The best order of 6 unequal parallel dipoles in a linear harmonic trap

6 classical particles move on the x axis: 2 of kind A (moment q = 1, trap energy 0.5x²), 3 of kind B (moment q = 3, trap energy 0.5x²) and 1 of kind C (moment q = 9, trap energy 0.5x²). A pair at distance r adds qq′/r³. Find the order in the ground state, and enclose its energy E₀.

Bounds, including the cost of other orders, are rounded outwards (lower ones down, upper ones up), and the closest rival's energy down and its slack up. Percentages come from the printed bounds.

Clusters first. Write each trap energy as kx²/2. The k total 6, so Lagrange's identity bounds the trap energy below by Σ_pairs kk′r²/12, and each pair can be minimized alone.
pair | number | energy | best r | minimum
AA | 1 | (1/12)r² + 1/r³ | 1.783 | 0.4413
AB | 6 | (1/12)r² + 3/r³ | 2.221 | 0.6849
AC | 2 | (1/12)r² + 9/r³ | 2.766 | 1.0629
BB | 3 | (1/12)r² + 9/r³ | 2.766 | 1.0629
BC | 3 | (1/12)r² + 27/r³ | 3.446 | 1.6494
So E₀ ≥ 14.81. The sum of a triple's three such pair energies has the minimum (certified as below) AAB 2.253 (×3), AAC 3.023 (×1), BAB 2.836 (×6), BAC 3.746 (×6), BBB 4.210 (×1), BBC 5.426 (×3). Each pair lies in 4 triples, and dividing the total by 4 gives E₀ ≥ 17.44. The 15 clusters of 4, divided by 6, give 20.57. The 6 clusters of 5, divided by 4, give 23.84.

In a fixed order each pair energy is convex in x′ − x, so it lies above its tangent at trial positions, a constant force 3qq′/r⁴. The particles then decouple. With G the net force on one from the others, minimizing kx²/2 − Gx gives E ≥ E_trial − Σ (kx − G)²/(2k) for that whole order. Take BBAABC at −3.45, −1.75, −0.54, 0.37, 1.58, 3.79. For each later particle, a row gives the distance, the pair energy and the force on that particle.
B₁ | 1.7, 1.8319, 3.233 | 2.91, 0.1217, 0.126 | 3.82, 0.0538, 0.042 | 5.03, 0.0707, 0.042 | 7.24, 0.0711, 0.029
B₂ | 1.21, 1.6934, 4.199 | 2.12, 0.3149, 0.446 | 3.33, 0.2437, 0.22 | 5.54, 0.1588, 0.086
A₃ | 0.91, 1.327, 4.375 | 2.12, 0.3149, 0.446 | 4.33, 0.1109, 0.077
A₄ | 1.21, 1.6934, 4.199 | 3.42, 0.225, 0.197
B₅ | 2.21, 2.5014, 3.396
particle | G | kx | slack
B₁ | −3.472 | −3.45 | 0.000242
B₂ | −1.718 | −1.75 | 0.000512
A₃ | −0.573 | −0.54 | 0.000545
A₄ | 0.467 | 0.37 | 0.00470
B₅ | 1.511 | 1.58 | 0.00238
C₆ | 3.785 | 3.79 | 1.25×10⁻⁵
The rows' pair energies sum to 2.1492 + 2.4108 + 1.7528 + 1.9184 + 2.5014, and the trap adds 16.1270. The minimum for BBAABC is therefore in [26.8512, 26.8597].

trial for BBAABC | lower | upper | gap/E₀
equal spacing 1.4 from −3.5, matched to the equilibrium | −378 | 35 | 1500%
equilibrium rounded to 0.1 | 26.26 | 26.90 | 2.4%
equilibrium rounded to 0.01 | 26.8512 | 26.8597 | 0.032%
equilibrium rounded to 0.001 | 26.85915 | 26.85946 | 0.0012%
Measured from the final upper bound, the cluster bounds leave 45%, 35%, 23% and 11%.

The closest rival, BBABAC, taken at −3.52, −1.83, −0.61, 0.57, 1.79, 3.61, has the unbalanced forces −0.055, 0.119, −0.02, −0.029, −0.034, 0.008, so it can't go below its energy less its slack, 27.206 − 0.010 = 27.196. Certifying all 30 orders (up to reflection) at their equilibria, in interval arithmetic, took 0.07 s. The table has the lowest 14 and the highest two.
rank | order | spacings | E, at least
1 | BBAABC | 1.70, 1.21, 0.91, 1.21, 2.21 | 26.85944
2 | BBABAC | 1.70, 1.22, 1.18, 1.22, 1.82 | 27.206
3 | BBBAAC | 1.69, 1.53, 1.17, 0.95, 1.80 | 27.400
4 | BABABC | 1.37, 1.20, 1.18, 1.21, 2.20 | 27.545
5 | BAABBC | 1.36, 0.93, 1.16, 1.53, 2.20 | 27.97
6 | BABBAC | 1.36, 1.19, 1.49, 1.21, 1.82 | 28.16
7 | BBAACB | 1.69, 1.21, 0.91, 1.57, 2.14 | 29.74
8 | ABBABC | 1.29, 1.52, 1.17, 1.21, 2.20 | 29.76
9 | ABABBC | 1.30, 1.21, 1.16, 1.52, 2.19 | 29.92
10 | ABBBAC | 1.28, 1.51, 1.48, 1.20, 1.81 | 30.44
11 | BABACB | 1.36, 1.19, 1.19, 1.58, 2.13 | 30.59
12 | AABBBC | 1.02, 1.17, 1.47, 1.52, 2.18 | 31.23
13 | BAABCB | 1.35, 0.93, 1.15, 1.95, 2.12 | 31.37
14 | BACABB | 1.38, 1.55, 1.53, 1.23, 1.68 | 31.38
29 | ABBBCA | 1.27, 1.49, 1.46, 1.94, 1.61 | 36.20
30 | ABBCBA | 1.26, 1.49, 1.87, 1.90, 1.25 | 38.24
The first equilibrium's energy is at most 26.85945. So 26.85944 ≤ E₀ ≤ 26.85945, and the ground state is BBAABC. Any inequivalent order costs at least 0.34 more, about 1.3% of E₀.